The lowest energy per electron in the attractive Hubbard model on the square lattice

Spin-½ electrons move on an infinite two-dimensional lattice. The bond vectors, in the lattice basis, are (1,0), (0,1). Each site has four bonds.

  H = −Σ_bonds t T_ij + Σ_sites U d_i,

with T_ij = Σ_σ (c†_iσ c_jσ + h.c.), n_i = n_i↑ + n_i↓ and d_i = n_i↑ n_i↓. Here t = 1 and U = −4. What is the least x = x_c for which H + xN ≥ 0 at every electron number N? Then −x_c is the infimum of the energy per electron.

Bounds are rounded outwards (lower ones down, upper ones up), and Lanczos's values of Δ up. Percentages come from the printed bounds.

A lower bound on x_c. A pair of energy Δ shows that x_c ≥ −Δ/2. The one-electron band is ε = −2 cos k₁ − 2 cos k₂. Apply c†_i↑ c†_i↓, summed over the cells R with phase exp(ik·R) at k = (0, 0), to the empty lattice. Lanczos's recursion from this state has the diagonal elements −4, 0, 0, 0, 0 and squared couplings 16, 20, 15.2, 1636/95. Two vectors give Δ = −2 − √(4 + 16) ≤ −6.4721, and further ones −7.4031, −7.7401 and −7.9054.
A larger basis has every configuration, up to translation, that H reaches in a few steps from a pair within one site. With 145 of them, the lowest Δ is about −8.086 at k = (0, 0), −7.069 at (0, π/2), −5.657 at (0, π), −7.143 at (π/3, π/3), −5.046 at (2π/3, 2π/3), −4.899 at (π, π/2) and −4.000 at (π, π). At k = (0, 0) the proved bounds are:
steps | configurations | x_c is at least
1 | 5 | 3.2360
2 | 13 | 3.7015
3 | 25 | 3.8800
4 | 41 | 3.9600
6 | 85 | 4.0224
9 | 181 | 4.0479
12 | 313 | 4.0545
One electron at k = (0, 0) has energy at most −4.0000, so x_c ≥ 4, which is no better.

An upper bound. Spread the terms of one cell of H + xN over equivalent places in a cluster operator h. The whole is then a positive sum of symmetric copies of h, so if the empty state is lowest in each, it is an exact ground state. The table has the least x for which this was proved, with each type of term's total shared equally and with the shares optimized. Sites are named by position, so 10 is the site at (1,0).
row | sites | bonds | equal weights | optimized | excess over 4.0545 | seconds
(a) | 00 01 | 1 | 5.124 | 5.124 | 26% | <0.1
(b) | 00 01 10 | 2 | 5.154 | 4.829 | 19% | <0.1
(c) | 00 01 10 11 | 4 | 4.686 | 4.686 | 16% | <0.1
(d) | 00 01 02 11 | 3 | 5.441 | 4.667 | 15% | <0.1
(e) | 00 01 02 10 11 | 5 | 4.911 | 4.577 | 13% | 0.1
(f) | 01 10 11 12 21 | 4 | 5.770 | 4.562 | 13% | <0.1
(g) | 00 01 02 10 11 12 | 7 | 4.698 | 4.508 | 11% | 0.2
(h) | 01 02 10 11 12 21 | 6 | 5.197 | 4.498 | 11% | 0.3
(i) | 00 01 02 10 11 12 21 | 8 | 4.960 | 4.450 | 9.8% | 1
(j) | 01 02 10 11 12 13 21 22 | 9 | 5.175 | 4.407 | 8.7% | 3

Row (a), with sites numbered from 1 as listed, has bonds 12. At x = 5.13, take
  h = −2 T_12 − 4(d_1 + d_2)/2 + 5.13(n_1 + n_2)/2.
With 1, 2, … electrons the lowest levels are all positive: about 0.57, 0.007, 3.70, 6.26. So x_c ≤ 5.13. The table's 5.124 has a separate certificate, not shown, with less rounded coefficients.

Row (b) has bonds 12 13. At x = 4.83, take
  h = −2(T_12 + T_13)/2 − 2.828 d_1 − 1.172(d_2 + d_3)/2 + 2.829 n_1 + 2.001(n_2 + n_3)/2.
The levels are all positive: about 0.23, 0.001, 0.82, 1.33, 4.02, 5.66. So x_c ≤ 4.83. The table's 4.829 has a separate certificate.

Row (e) has bonds 12 14 23 25 45. At x = 4.58, take
  h = −1.292(T_12 + T_25)/2 − 0.147(T_14 + T_45)/2 − 0.561 T_23 − 1.332(d_1 + d_5)/2 − 2.356 d_2 − 0.439 d_3 + 0.127 d_4 + 1.595(n_1 + n_5)/2 + 2.372 n_2 + 0.581 n_3 + 0.032 n_4.
The levels are all positive: about 0.0003, 0.001, 0.07, 0.23, 0.72, 0.99, 1.58, 1.81, 4.01, 5.16. So x_c ≤ 4.58. The table's 4.577 has a separate certificate.

Row (g) has bonds 12 14 23 25 36 45 56. At x = 4.51, take
  h = −1.223(T_12 + T_23 + T_45 + T_56)/4 − 0.153(T_14 + T_36)/2 − 0.624 T_25 − 1.129(d_1 + d_3 + d_4 + d_6)/4 − 2.871(d_2 + d_5)/2 + 1.52(n_1 + n_3 + n_4 + n_6)/4 + 2.99(n_2 + n_5)/2.
The levels are all positive: about 0.07, 0.0007, 0.25, 0.37, 0.64, 0.78, 1.09, 1.29, 2.08, 2.50, 4.09, 5.02. So x_c ≤ 4.51. The table's 4.508 has a separate certificate.

Row (j) is best, and equal weights reach only 4.686. Result: 4.0545 ≤ x_c ≤ 4.407. So no larger complex can lie more than 0.3525 per electron below the best of the trial states. The upper bound comes from row (j), by a separate certificate that is not shown.